Four protons and five neutrons in the 0f7/2 shell with pairing and a quadrupole force: bounds on the lowest I = 15/2, T = 1/2 level

Four protons and five neutrons occupy one j = 7/2 orbit, a finite basis of 16 states, as in the simplest model of ⁴⁹Cr on a ⁴⁰Ca core. In MeV,
H = −1.5 n₀ − 0.81 n₁ − 0.47 n₂ − 0.05 n₃ + 0.33 n₄ + 0.52 n₅ + 0.33 n₆ − 0.47 n₇,
where n_J counts the pairs of angular momentum J = 0, …, 7 (isospin 1 for even J, 0 for odd). The pair energies are those of a quadrupole–quadrupole attraction, rounded, with a further 0.5 MeV of attraction for J = 0. Bound E, the lowest of the 17 levels with total spin I = 15/2 and isospin T = 1/2.

Bounds are rounded outwards (lower ones down, upper ones up), and the certificate's collected terms down. Gaps and percentages come from the printed numbers.

⟨H⟩ depends only on the mean n_J ≥ 0, so minimizing it under any conditions that every state obeys bounds E from below. There are 9·8/2 = 36 pairs, so E ≥ 36·(−1.5) = −54. Written as a sum over pairs, T² fixes Y = n₀ + n₂ + n₄ + n₆ at T(T + 1)/2 + 3·9·7/8 = 24. Likewise I² fixes X = 2 n₁ + 6 n₂ + 12 n₃ + 20 n₄ + 30 n₅ + 42 n₆ + 56 n₇ at I(I + 1) + 9·7·j(j + 1) = 255/4 + 3969/4 = 1056. These sum rules give −24.91, at n₀ = 104/7, n₆ = 64/7 and n₇ = 12.

The square of the rank-k multipole operator (k = 2, …, 7) can't be negative. Recoupled into pairs, it is G_k = 9 + 2 Σ R_k(J) n_J ≥ 0, with R_k(J) = −8(−1)^J{7/2 7/2 J; 7/2 7/2 k} (a 6j symbol). The isovector one (k ≥ 1) is G′_k = 27 + 2 (Σ_(J even) − 3 Σ_(J odd)) R_k(J) n_J ≥ 0. The seven holes form pairs too. In a channel of w = 2J + 1 (singlet) or 3(2J + 1) (triplet) states, reordering the operators counts h_J = n_J + w(1 − 2·9/16) ≥ 0 of them, so n₀ ≥ 3/8, n₁ ≥ 3/8, n₂ ≥ 15/8, n₃ ≥ 7/8, n₄ ≥ 27/8, n₅ ≥ 11/8, n₆ ≥ 39/8 and n₇ ≥ 15/8. The SO(5) quasi-spin Casimir gives n₀ = [(9 − v)(13 − v)/4 + t(t + 1) − 3/4]/8 at seniority v and reduced isospin t. State counting allows (v, t) = (3, 3/2), (3, 1/2), (5, 3/2), (5, 1/2) and (7, 1/2), with n₀ = 9/4, 15/8, 11/8, 1 and 3/8, so n₀ ≤ 9/4.

Of these 22 inequalities the minimum violates 13. Each step imposes the violated one that raises the bound most. Only the closest runners-up are named, and bounds come from the unrounded minima.
1. Imposing n₀ ≤ 9/4 gives E ≥ −13.61, at n₀ = 9/4, n₂ = 353/24, n₆ = 169/24 and n₇ = 12. In its place, G₇ (which was −21) would give −14.78, G₃ (which was −25) would give −14.96 and G′₃ (which was −27) would give −16.06.
2. G′₁ = 27 − (126 n₀ − 354 n₁ + 102 n₂ − 234 n₃ + 46 n₄ − 18 n₅ − 42 n₆ + 294 n₇)/63 is −52.6 there. Imposing G′₁ ≥ 0 gives E ≥ −10.31, at n₀ = 9/4, n₁ ≈ 3.84, n₂ = 573/64, n₆ = 819/64 and n₇ ≈ 8.16. In its place, G₇ (which was −9.3) would give −10.91, n₅ ≥ 11/8 would give −11.45 and n₄ ≥ 27/8 would give −11.96.
3. G₃ = 9 − (462 n₀ + 286 n₁ + 22 n₂ − 186 n₃ − 202 n₄ + 6 n₅ + 238 n₆ − 98 n₇)/231 is −10.8 there. Imposing G₃ ≥ 0 gives E ≥ −6.34, at n₀ = 9/4, n₁ ≈ 3.84, n₂ ≈ 3.99, n₄ ≈ 8.12, n₆ ≈ 9.64 and n₇ ≈ 8.16. In its place, G′₂ (which was −10) would give −8.62.
4. Imposing n₅ ≥ 11/8 gives E ≥ −4.93, at n₀ = 9/4, n₁ ≈ 3.17, n₂ ≈ 4.21, n₄ ≈ 7.76, n₅ = 11/8, n₆ ≈ 9.78 and n₇ ≈ 7.45. In its place, G′₂ (which was −18) would give −6.14.
5. G′₂ = 27 + (210 n₀ − 510 n₁ + 98 n₂ − 30 n₃ − 70 n₄ + 330 n₅ − 70 n₆ − 294 n₇)/105 is −8.2 there. Imposing G′₂ ≥ 0 gives E ≥ −4.84, at n₀ = 9/4, n₁ ≈ 1.95, n₂ ≈ 5.41, n₃ ≈ 1.50, n₄ ≈ 5.80, n₅ = 11/8, n₆ ≈ 10.54 and n₇ ≈ 7.17. In its place, n₃ ≥ 7/8 would give −4.88.
Now all 22 hold. For a certificate, subtract the conditions with rounded multipliers, collect terms, and give all 36 pairs the lowest coefficient:
H ≥ H − 0.1332 (9/4 − n₀) − 0.1501 G′₁ − 0.3748 G₃ − 0.9454 h₅ − 0.01111 G′₂ − 0.8419 (Y − 24) − 0.02292 (X − 1056)
≥ 37.6834 − 1.1812 n₀ − 1.1813 n₁ − 1.1811 n₂ − 1.1812 n₃ − 1.1811 n₄ − 1.1811 n₅ − 1.1811 n₆ − 1.1810 n₇
≥ 37.6834 − 36·1.1813 ≥ −4.85. The unrounded certificate, which isn't printed, proves the stronger −4.84.
Leaving out one group at a time, the linear program falls to −6.48 without the G′_k, to −6.42 without the odd-rank G_k, to −6.14 without the hole pairs and to −4.93 without seniority, and can spare the even-rank G_k.

Trial states in this sector bound E from above. One of greatest G₂, with n_J ≈ 1.31, 1.26, 5.66, 2.05, 6.39, 2.56, 10.64, 6.13, gives E ≤ −1.67. The best I = 15/2, T = 1/2 vector in 103 determinants (30 ms), with n_J ≈ 1.36, 1.26, 5.58, 2.05, 6.40, 2.58, 10.65, 6.12, gives E ≤ −1.69. The best vector's excess of 3.16 MeV over −4.85 comes from the certificate's terms (multiplier times value in the unrounded state), led by 0.9454·1.20 for h₅ (36%), 0.3748·2.99 for G₃ (35%), 0.1501·4.53 for G′₁ (22%), 0.1332·0.888 for (9/4 − n₀) (4%) and 0.01111·7.85 for G′₂ (3%).

For O of the form a†a†a† (T1) or a†a†a (T2), the three-body terms of O†O + OO† ≥ 0 cancel, which leaves 37 matrix conditions on the n_J, of size ≤ 8. Step 5 violates 16, above all T2 at rank 3/2 and isospin 1/2. That one implies −19 n₀ − 87 n₁ + 48 n₂ + 19 n₃ + 23 n₄ + 153 n₅ − 36 n₆ − 32 n₇ ≥ 0, where step 5 has −189, and this cut alone gives −4.51. With all 37, a minimum (uncertified) has n_J ≈ 2.25, 1.28, 4.78, 1.96, 6.28, 2.45, 10.69, 6.31.
conditions | E ≥ | gap | time
sum rules | −24.91 | 717% | <1 ms
linear program | −4.84 | 97% | 3 ms
+ T1 | −4.07 | 73% | 30 ms
+ T2 | −2.86 | 36% | 70 ms
Gaps to the upper bound are shares of the 3.24 MeV of binding below 1.55, the mean energy of all T = 1/2 states. So −2.86 ≤ E ≤ −1.69 MeV, with the lower bound from the T2 row, whose own certificate isn't printed.

For 9 nucleons and I = 15/2, each isospin has its own value of Y, and so its own two lower bounds and upper bound:
T | levels | linear program | + T1, T2 | E ≤
1/2 | 17 | −4.84 | −2.86 | −1.69
3/2 | 11 | −3.51 | −1.63 | −0.40
5/2 | 2 | −1.23 | 0.74 | 1.93
This proves that T = 1/2 lies lowest, by at least 0.06 MeV.